Temple's bound for H₄³⁺ as a rhombus

Nuclei 1,2 (charge 1) are at height z = 0, 1.5 from the z axis, at azimuths 0° and 180°; nucleus 3 (charge 1) is at (0,0,3.6); nucleus 4 (charge 1) is at (0,0,−3.6). They are held fixed. An electron in ℝ³, at distances r₁, …, r₄ from them, has H = −½Δ − 1/r₁ − 1/r₂ − 1/r₃ − 1/r₄ in atomic units. We enclose its ground energy E from a trial function's mean ⟨H⟩ and variance σ².

Bounds are rounded outwards (lower ones down, upper ones up), and gaps come from the printed numbers. Each basis's ⟨H⟩ and Eckart's numerator are rounded up, and ρ and Eckart's denominator down.

The point group D₂h makes the sites within {1,2} and {3,4} equivalent. The distances, which the sums use unrounded, are
site | to 1 | to 2 | to 3 | to 4 | others' charge/distance, summed | ⟨H⟩ in its 1s orbital
1 | 0 | 3 | 3.9 | 3.9 | 0.846 | −1.34
3 | 3.9 | 3.9 | 0 | 7.2 | 0.652 | −1.15

The ground state has no node, so the group leaves it unchanged, and all trial functions below are invariant too. If ρ is at most the next level of that symmetry, then ⟨(H−E)(H−ρ)⟩ ≥ 0, so E ≥ ⟨H⟩ − σ²/(ρ − ⟨H⟩) once ⟨H⟩ < ρ. Birman–Schwinger with N Sturmian shells on each of the 4 sites and a bounded tail certifies these floors under the first three such levels:
N | lowest | second | third | time
2 | −2.04 | −2.00 | −1.28 | 20 ms
4 | −1.53 | −1.33 | −0.819 | 20 ms
6 | −1.48 | −1.18 | −0.710 | 30 ms
8 | −1.47 | −1.14 | −0.706 | 40 ms
12 | −1.46 | −1.13 | −0.704 | 0.2 s
19 | −1.454 | −1.115 | −0.7035 | 9.1 s
So take ρ = −1.12.

As a first trial function u, add up
e^(−0.08rᵢ²) + 10e^(−0.4rᵢ²) + 7e^(−2.5rᵢ²) for i = 1,2;
2e^(−0.4rᵢ²) + e^(−2.5rᵢ²) for i = 3,4.
With T = −½Δ and V = T − H, normalized u has ⟨T⟩ = 0.429, ⟨V⟩ = 1.846, ‖Tu‖² = 0.698, 2⟨Tu,Vu⟩ = 2.659 and ⟨V²⟩ = 4.223. So ⟨H⟩ is in [−1.418, −1.417] and σ² = ‖Hu‖² − ⟨H⟩² ≈ 0.698 − 2.659 + 4.223 − 2.009, from unrounded integrals, is at most 0.254, which gives E ≥ −1.418 − 0.254/0.297 ≥ −2.28.

Now give each site Gaussians with exponents 0.02×2.5ʲ, j = 0–31 for s, 1–10 for p, 1–6 for d and 2–4 for f, and keep their combinations of that symmetry; the interval integrals take 3.4 s. Temple uses the Ritz vector, and Lehmann's bound is Temple's maximized over the basis, which grows in j or in angular momentum, whichever gives the smaller σ². The split is the percentage of σ² within 0.12 of a site, from 0.12 to 1.2, and beyond 1.2 (uncertified).
basis | size | ⟨H⟩ | σ² ≤ | split | Temple | Lehmann | its gap/(−E)
s, j≤3 | 8 | −1.379 | 0.273 | 33/52/15 | −2.44 | −2.26 | 61%
s, j≤6 | 14 | −1.428 | 0.210 | 77/16/7 | −2.11 | −1.95 | 36%
s, j≤10 | 22 | −1.430 | 0.0605 | 64/11/25 | −1.63 | −1.61 | 12%
s, j≤15 | 32 | −1.4300 | 0.0257 | 16/25/59 | −1.513 | −1.508 | 5.4%
sp, j≤15 | 52 | −1.4516 | 0.00573 | 67/8/25 | −1.469 | −1.468 | 1.1%
sp, j≤20 | 62 | −1.45168 | 0.00243 | 22/19/59 | −1.4591 | −1.4578 | 0.42%
spd, j≤20 | 86 | −1.45242 | 0.000575 | 70/6/24 | −1.4542 | −1.4541 | 0.12%
spd, j≤25 | 96 | −1.452423 | 0.000224 | 22/16/62 | −1.45310 | −1.45299 | 0.039%
spdf, j≤25 | 108 | −1.452465 | 6.30×10⁻⁵ | 64/9/27 | −1.45266 | −1.45264 | 0.012%
spdf, j≤31 | 120 | −1.4524657 | 2.65×10⁻⁵ | 15/22/63 | −1.452546 | −1.452528 | 0.0043%
In the last row Temple's bound is 2.65×10⁻⁵/0.332 ≈ 8.0×10⁻⁵ under ⟨H⟩, and beats the Sturmian floor −1.454.

Raising the top exponent from 4.9 to 191 divides σ² by 3.5 and lifts Temple's bound by 0.48, while the unrounded ⟨H⟩ moves by 0.002. A missing cusp costs variance in proportion to (charge × ψ)² at the site. The best ψ has |ψ| = 0.37 at {1,2} and |ψ| = 0.084 at {3,4}, which, counting every site, predicts shares of 95% and 5%; within 0.12 of the sites, the row s, j≤6 has 95% and 5%.

Leaving out some of the 120 functions moves the two unrounded bounds as follows:
left out | ⟨H⟩ rises by | Lehmann falls by
j>10 | 7.2×10⁻⁶ | 0.095
exponents up to 0.05 | 9.8×10⁻⁷ | 4.1×10⁻⁶
p | 0.0026 | 0.015
d | 0.00060 | 0.0034
f | 4.2×10⁻⁵ | 0.00035
those on {1,2} | 0.10 | 0.057
those on {3,4} | 0.0044 | 0.0020

The second level's floor from N = 2, −2.00, is under E itself and can't serve as ρ. With ρ = −1.33 from N = 4, Temple's last gap would be 0.00022 in place of 8.0×10⁻⁵. Ignoring symmetry, ρ couldn't exceed the first excited level, about −1.201 (uncertified), which would widen the gap at least 1.3-fold. Lehmann's method with two levels under ρ = −0.704 gives E ≥ −1.452493. Its floor for the second level of this symmetry, with the second Ritz value, puts that level in [−1.111566, −1.111535], which is [0.340899, 0.340958] above E. By Eckart's inequality, at most (⟨H⟩ − E)/(ρ − E) ≤ 2.8×10⁻⁵/0.332 ≤ 8.5×10⁻⁵ of the last Ritz vector's squared norm lies outside the true state. Altogether −1.452493 ≤ E ≤ −1.4524657.